Exactly solvable pieces for the mixed-spin (1/2, 1) Heisenberg model on a bond-depleted checkerboard lattice, J = (1, 1, 1, 1)

Spins 1/2 (A and C sites) and 1 (B sites) sit on an infinite checkerboard lattice with 1/6 of its bonds removed. Its 2D cell has four sites (A, B1, B2, C), and B1(−1,0) is B1 shifted by (−1,0) cells. Each cell's ten bonds form four symmetry classes:
class 1, J₁ = 1: A–B1, A–B1(−1,0), A–B2, A–B2(−1,0) (making one-dimensional strands)
class 2, J₂ = 1: B1–C, B1–C(1,0), B2–C(0,1), B2–C(1,1) (making one-dimensional strands)
class 3, J₃ = 1: B1–B2 (making dimers)
class 4, J₄ = 1: A–A(1,0) (making chains)
H = Σ J Sᵢ·Sⱼ counts each bond once, with ħ = 1. Bound the ground-state energy per site, e.

Decimal bounds are rounded outwards (lower ones down, upper ones up). Gaps and percentages come from the printed numbers.

Let cₖ be the mean of ⟨S·S⟩ over class k. The classes have 1, 1, 1/4 and 1/4 bonds per site, so e = c₁ + c₂ + (1/4)c₃ + (1/4)c₄. An operator inequality on a small piece, averaged over its symmetry copies, constrains c₁, c₂, c₃ and c₄ in any state. Minimizing e under such constraints gives a lower bound. A piece's sites are numbered as listed, and a sum of spins shares its letter with its quantum number.

Single bonds allow −1 ≤ c₁, c₂ ≤ 1/2 for spins 1/2 and 1, −2 ≤ c₃ ≤ 1 for spins 1 and 1 and −3/4 ≤ c₄ ≤ 1/4 for spins 1/2 and 1/2, so e ≥ −43/16, with the optimum c = (−1, −1, −2, −3/4).

Stars.
(a) On the four-arm star {C, B1, B1(−1,0), B2(0,−1), B2(−1,−1)}, K = S₂+S₃+S₄+S₅ and T = S₁+K give S₁·K = (1/2)T(T+1) − (1/2)K(K+1) − 3/8, with minimum −5/2 at (K, T) = (4, 7/2) (next −2 at (3, 5/2), then −3/2 at (2, 3/2)). Its four bonds of class 2 give 4c₂ ≥ −5/2, which the last optimum's −4 violates.
(b) On the five-arm star {B1, A, C, A(1,0), C(1,0), B2}, K = S₂+…+S₆ and T = S₁+K give S₁·K = (1/2)T(T+1) − (1/2)K(K+1) − 1, with minimum −4 at (K, T) = (3, 2) (next −3 at (2, 1), then −2 at (1, 0)). Its bonds 1–2, 1–4 (class 1), 1–3, 1–5 (class 2) and 1–6 (class 3) give 2c₁ + 2c₂ + c₃ ≥ −4, which the last optimum's −6 violates.
(c) On the six-arm star {A, A(1,0), A(−1,0), B1, B2, B1(−1,0), B2(−1,0)}, K = S₂+…+S₇ and T = S₁+K give S₁·K = (1/2)T(T+1) − (1/2)K(K+1) − 3/8, with minimum −3 at (K, T) = (5, 9/2) (next −5/2 at (4, 7/2), then −2 at (3, 5/2)). Its bonds 1–4, 1–5, 1–6, 1–7 (class 1) and 1–2, 1–3 (class 4) give 4c₁ + 2c₄ ≥ −3, which the last optimum's −11/2 violates.
By (a), (b) and (c), e = (1/8)(4c₂) + (1/4)(2c₁ + 2c₂ + c₃) + (1/8)(4c₁ + 2c₄) ≥ −5/16 − 1 − 3/8 = −27/16, now at c = (−1/2, −5/8, −7/4, −1/2).

Simplices.
(d) On the tetrahedron {A, A(1,0), B1, B2}, T = S₁+S₂+S₃+S₄ gives S₁·S₂ + S₁·S₃ + S₁·S₄ + S₂·S₃ + S₂·S₄ + S₃·S₄ = (1/2)T(T+1) − 11/4, with minimum −11/4 at T = 0 (next −7/4 at 1, then 1/4 at 2). Its bonds 1–3, 1–4, 2–3, 2–4 (class 1), 3–4 (class 3) and 1–2 (class 4) give 4c₁ + c₃ + c₄ ≥ −11/4, which the last optimum's −17/4 violates.
By (a) and (d), e = (1/4)(4c₂) + (1/4)(4c₁ + c₃ + c₄) ≥ −5/8 − 11/16 = −21/16, now at c = (−1/8, −5/8, −7/4, −1/2).

Complete multipartite pieces gain nothing, as c = (−1/8, −5/8, −7/4, −1/2) still satisfies all 4 inequalities kept for these pieces, which aren't listed here.

Pieces with weighted inner bonds.
(e) On the 6-site piece {B1, C, C(1,0), A, A(1,0), B2}, K = S₄+S₅+S₆, L = S₂+S₃+K and T = S₁+L give 2S₁·L + S₄·S₅ + S₄·S₆ + S₅·S₆ = T(T+1) − L(L+1) + (1/2)K(K+1) − 15/4, with minimum −27/4 at (K, L, T) = (1, 2, 1) and (2, 3, 2) (next −23/4 at (0, 1, 0)). Its bonds 1–4, 1–5, 4–6, 5–6 (class 1), 1–2, 1–3 (class 2), 1–6 (class 3) and 4–5 (class 4), counted with their weights, give 6c₁ + 4c₂ + 2c₃ + c₄ ≥ −27/4, which the last optimum's −29/4 violates.
(f) On the 7-site piece {A, A(1,0), B1, B2, A(−1,0), B1(−1,0), B2(−1,0)}, K = S₂+S₃+S₄, L = S₅+S₆+S₇, M = K+L and T = S₁+M give 3S₁·M + S₅·S₆ + S₅·S₇ + S₆·S₇ + S₂·S₃ + S₂·S₄ + S₃·S₄ = (3/2)T(T+1) − (3/2)M(M+1) + (1/2)L(L+1) + (1/2)K(K+1) − 47/8, with minimum −7 at (K, L, M, T) = (1/2, 1/2, 1, 1/2), (1/2, 3/2, 2, 3/2) and (3/2, 3/2, 3, 5/2) (next −6 at (1/2, 5/2, 3, 5/2) and (3/2, 5/2, 4, 7/2)), up to swapping like groups of sites. Its eight class-1, two class-3 and two class-4 bonds, counted with their weights, give 16c₁ + 2c₃ + 6c₄ ≥ −7, which the last optimum's −17/2 violates.
By (a), (e) and (f), e = (3/20)(4c₂) + (1/10)(6c₁ + 4c₂ + 2c₃ + c₄) + (1/40)(16c₁ + 2c₃ + 6c₄) ≥ −3/8 − 27/40 − 7/40 = −49/40, now at c = (−1/20, −5/8, −7/4, −9/20).

Trial states give upper bounds.
Point the spins in a plane, with A at 0°, B1 at 120°, B2 at 240°, C at 300°, and turn them by 0° and 120° per cell along the two axes. Then c₁ = (1/2)cos 120°, c₂ = (1/2)cos 180°, c₃ = cos 120° and c₄ = (1/4)cos 0°, so e ≤ −13/16 = −0.8125.
Put B1 and B2 down and A and C up in every cell. Then 4 of 4, 4 of 4, 0 of 1 and 0 of 1 bonds are antiparallel, so c = (−1/2, −1/2, 1, 1/4) and e ≤ −11/16 = −0.6875.
On each antiparallel bond, with i up and j down, now apply exp(−2iθ SˣᵢSʸⱼ), and write s = sin θ, u = cos θ. These gates commute, and a partner of spin S shortens a site's mean spin by u^(2S). Summing 2S over a site's partners gives m = 8 (A, C) and 4 (B1, B2). With g = uᵐ⁻¹, a gated bond's ⟨S·S⟩ is multiplied by gᵢgⱼ + s(gᵢ + gⱼ), and any other's by u^(2S) for each partner that its ends don't share:
  c₁ = −(1/2)u¹⁰ − (1/2)su³ − (1/2)su⁷
  c₂ = −(1/2)u¹⁰ − (1/2)su³ − (1/2)su⁷
  c₃ = u⁴
  c₄ = (1/4)u⁸
At s = 0.2, c ≈ (−0.5884, −0.5884, 0.9216, 0.2123) and e ≤ −0.8933.
Or isolate the tailed triangle {B1, C, A, B2}, repeated in every cell. Rotation-averaged ground states make all other bonds vanish. On {B1, C, A, B2}, K = S₃+S₄, L = S₂+K and T = S₁+L give S₁·L + S₃·S₄ = (1/2)T(T+1) − (1/2)L(L+1) + (1/2)K(K+1) − 19/8, with minimum −3 at (K, L, T) = (1/2, 1, 0). So e ≤ (−3)/4 = −3/4 = −0.75.

Each row keeps the pieces above it, except in the last column. Gaps run from the exact fractions above to the −0.8933 of the gated state, relative to its magnitude.
pieces added | inequalities kept for these pieces (the strongest for each left side) | e ≥ | gap | e ≥ from these and single bonds
single bonds | 8 | −2.6875 | 201% | −2.6875
stars | 18 | −1.6875 | 89% | −1.6875
simplices | 3 | −1.3125 | 47% | −1.6875
complete multipartite pieces | 4 | −1.3125 | 47% | −2.0625
pieces with weighted inner bonds | 102 | −1.2250 | 37% | −1.4375
The last column also rests on:
  2c₁ + c₃ + c₄ ≥ −15/4, from equal weights on the square {A, B1, A(1,0), B2} (opposite corners first)
  2c₁ + 2c₂ ≥ −3, from equal weights on the square {A, C, B1, B1(−1,0)} (opposite corners first)
  4c₂ ≥ −3, from equal weights on the square {C, C(1,0), B1, B2(0,−1)} (opposite corners first)
  4c₁ + 2c₂ + c₃ + c₄ ≥ −15/4, from weights 1 (1–2, 1–3, 1–4, 1–5, 1–6, 4–5, 4–6, 5–6) on the 6-site piece {B1, C, C(1,0), A, A(1,0), B2}
  for simplices, e = c₂ + (1/4)(4c₁ + c₃ + c₄) ≥ −1 − 11/16 = −27/16
  for complete multipartite pieces, e = (1/4)(2c₁ + c₃ + c₄) + (1/4)(2c₁ + 2c₂) + (1/8)(4c₂) ≥ −15/16 − 3/4 − 3/8 = −33/16
  for pieces with weighted inner bonds, e = (1/2)c₂ + (1/4)(4c₁ + 2c₂ + c₃ + c₄) ≥ −1/2 − 15/16 = −23/16
Of the inequalities kept in all rows together, 117 aren't printed above, as no bound in the table needs them.

So −1.2250 ≤ e ≤ −0.8933. The gated state leaves slack 0.1464 in (a), 2.9215 in (e) and 0.7026 in (f). Multiplied by 3/20, 1/10 and 1/40, that is 7%, 88% and 5% of the gap of 0.3317. With e ≤ −0.8933, single bonds and the lettered inequalities force −0.657 ≤ c₁ ≤ 0.420; −0.625 ≤ c₂ ≤ −0.205.

Varying J₂ alone also uses:
  2c₁ + c₃ ≥ −2, from equal weights on the triangle {A, B1, B2}
The bound is then a broken line:
J₂ | optimal c | e ≥
0 to 2/5 | (−1/16, −9/16, −15/8, −3/8) | −5/8 − (9/16)J₂
2/5 to 2 | (−1/20, −5/8, −7/4, −9/20) | −3/5 − (5/8)J₂